Temple's bound for H₇⁶⁺ as a piece of the face-centred cubic lattice

Nuclei 1–7, each of charge 1, are fixed at (0,0,1), (0,2,1), (1,0,0), (1,2,0), (2,0,1), (2,2,1) and (3,1,1), in units of 2/√2. An electron in ℝ³, at distances r₁, …, r₇ from them, has H = −½Δ − 1/r₁ − … − 1/r₇ in atomic units. We enclose its ground energy E from a trial function's mean ⟨H⟩ and variance σ².

Bounds are rounded outwards (lower ones down, upper ones up), and gaps come from the printed numbers. Each basis's ⟨H⟩ and Eckart's numerator are rounded up, and ρ and Eckart's denominator down.

The point group Cs makes the sites within {1,2}, {3,4} and {5,6} equivalent. The distances, which the sums use unrounded, are
site | to 1 | to 2 | to 3 | to 4 | to 5 | to 6 | to 7 | others' charge/distance, summed | ⟨H⟩ in its 1s orbital
1 | 0 | 2.83 | 2 | 3.46 | 2.83 | 4 | 4.47 | 1.97 | −2.43
3 | 2 | 3.46 | 0 | 2.83 | 2 | 3.46 | 3.46 | 2.22 | −2.66
5 | 2.83 | 4 | 2 | 3.46 | 0 | 2.83 | 2 | 2.25 | −2.68
7 | 4.47 | 4.47 | 3.46 | 3.46 | 2 | 2 | 0 | 2.02 | −2.47

The ground state has no node, so the group leaves it unchanged, and all trial functions below are invariant too. If ρ is at most the next level of that symmetry, then ⟨(H−E)(H−ρ)⟩ ≥ 0, so E ≥ ⟨H⟩ − σ²/(ρ − ⟨H⟩) once ⟨H⟩ < ρ. Birman–Schwinger with N Sturmian shells on each of the 7 sites and a bounded tail certifies these floors under the first three such levels:
N | lowest | second | third | time
2 | −4.59 | −4.54 | −4.49 | 20 ms
4 | −3.19 | −2.89 | −2.62 | 30 ms
6 | −3.10 | −2.71 | −2.37 | 0.1 s
8 | −3.08 | −2.68 | −2.35 | 0.5 s
10 | −3.074 | −2.670 | −2.334 | 2.7 s
So take ρ = −2.67.

As a first trial function u, add up
4e^(−rᵢ²) for i = 1,2;
e^(−0.12rᵢ²) + 9e^(−rᵢ²) for i = 3,4;
2e^(−0.12rᵢ²) + 10e^(−rᵢ²) for i = 5,6;
−e^(−0.12r₇²) + 6e^(−r₇²).
With T = −½Δ and V = T − H, normalized u has ⟨T⟩ = 0.461, ⟨V⟩ = 3.340, ‖Tu‖² = 0.870, 2⟨Tu,Vu⟩ = 4.251 and ⟨V²⟩ = 12.321. So ⟨H⟩ is in [−2.879, −2.878] and σ² = ‖Hu‖² − ⟨H⟩² ≈ 0.870 − 4.251 + 12.321 − 8.289, from unrounded integrals, is at most 0.652, which gives E ≥ −2.879 − 0.652/0.208 ≥ −6.02.

Now give each site Gaussians with exponents 0.025×2.5ʲ, j = 0–31 for s, 1–10 for p, 1–6 for d and 2–4 for f, and keep their combinations of that symmetry; the interval integrals take 16 s. Temple uses the Ritz vector, and Lehmann's bound is Temple's maximized over the basis, which grows in j or in angular momentum, whichever gives the smaller σ². The split is the percentage of σ² within 0.12 of a site, from 0.12 to 1.2, and beyond 1.2 (uncertified).
basis | size | ⟨H⟩ | σ² ≤ | split | Temple | Lehmann | its gap/(−E)
s, j≤3 | 16 | −2.930 | 0.521 | 30/50/20 | −4.94 | −4.85 | 63%
sp, j≤3 | 49 | −3.021 | 0.355 | 39/52/9 | −4.04 | −3.94 | 30%
sp, j≤6 | 94 | −3.064 | 0.216 | 83/13/4 | −3.62 | −3.54 | 16%
sp, j≤10 | 154 | −3.065 | 0.0531 | 76/8/16 | −3.20 | −3.20 | 4.4%
sp, j≤15 | 174 | −3.0654 | 0.0169 | 26/25/49 | −3.109 | −3.103 | 1.2%
spd, j≤15 | 282 | −3.0694 | 0.00476 | 87/6/7 | −3.082 | −3.081 | 0.38%
spd, j≤20 | 302 | −3.06941 | 0.00106 | 43/25/32 | −3.0721 | −3.0716 | 0.071%
spdf, j≤20 | 377 | −3.06949 | 0.000482 | 88/7/5 | −3.0707 | −3.0707 | 0.039%
spdf, j≤25 | 397 | −3.069493 | 0.000106 | 44/31/25 | −3.06976 | −3.06972 | 0.0074%
spdf, j≤31 | 421 | −3.069493 | 6.54×10⁻⁵ | 10/50/40 | −3.06966 | −3.06962 | 0.0041%
In the last row Temple's bound is 6.54×10⁻⁵/0.399 ≈ 0.00016 under ⟨H⟩, and beats the Sturmian floor −3.074.

Raising the top exponent from 2.3×10⁶ to 2.2×10⁸ divides σ² by 4.5 and lifts Temple's bound by 0.00094, while the unrounded ⟨H⟩ moves by less than 10⁻⁹. A missing cusp costs variance in proportion to (charge × ψ)² at the site. The best ψ has |ψ| = 0.13 at {1,2}, |ψ| = 0.26 at {3,4}, |ψ| = 0.28 at {5,6} and |ψ| = 0.17 at {7}, which, counting every site, predicts shares of 10%, 38%, 44% and 8%; within 0.12 of the sites, the row spdf, j≤20 has 9%, 38%, 45% and 8%.

Leaving out some of the 421 functions moves the two unrounded bounds as follows:
left out | ⟨H⟩ rises by | Lehmann falls by
j>10 | 6.2×10⁻⁶ | 0.093
exponents up to 0.0625 | 2.9×10⁻⁷ | 3.7×10⁻⁶
p | 0.0019 | 0.027
d | 0.0014 | 0.012
f | 8.3×10⁻⁵ | 0.00095
those on {1,2} | 0.0034 | 0.0031
those on {3,4} | 0.013 | 0.018
those on {5,6} | 0.017 | 0.022
those on {7} | 0.0028 | 0.0020

The second level's floor from N = 2, −4.54, is under E itself and can't serve as ρ. With ρ = −2.89 from N = 4, Temple's last gap would be 0.00036 in place of 0.00016. Ignoring symmetry, ρ couldn't exceed the first excited level, about −2.734 (uncertified), which would widen the gap at least 1.1-fold. Lehmann's method with two levels under ρ = −2.34 gives E ≥ −3.06957. Its floor for the second level of this symmetry, with the second Ritz value, puts that level in [−2.66219, −2.66202], which is [0.40730, 0.40755] above E. By Eckart's inequality, at most (⟨H⟩ − E)/(ρ − E) ≤ 7.7×10⁻⁵/0.399 ≤ 0.00020 of the last Ritz vector's squared norm lies outside the true state. Altogether −3.06957 ≤ E ≤ −3.069493.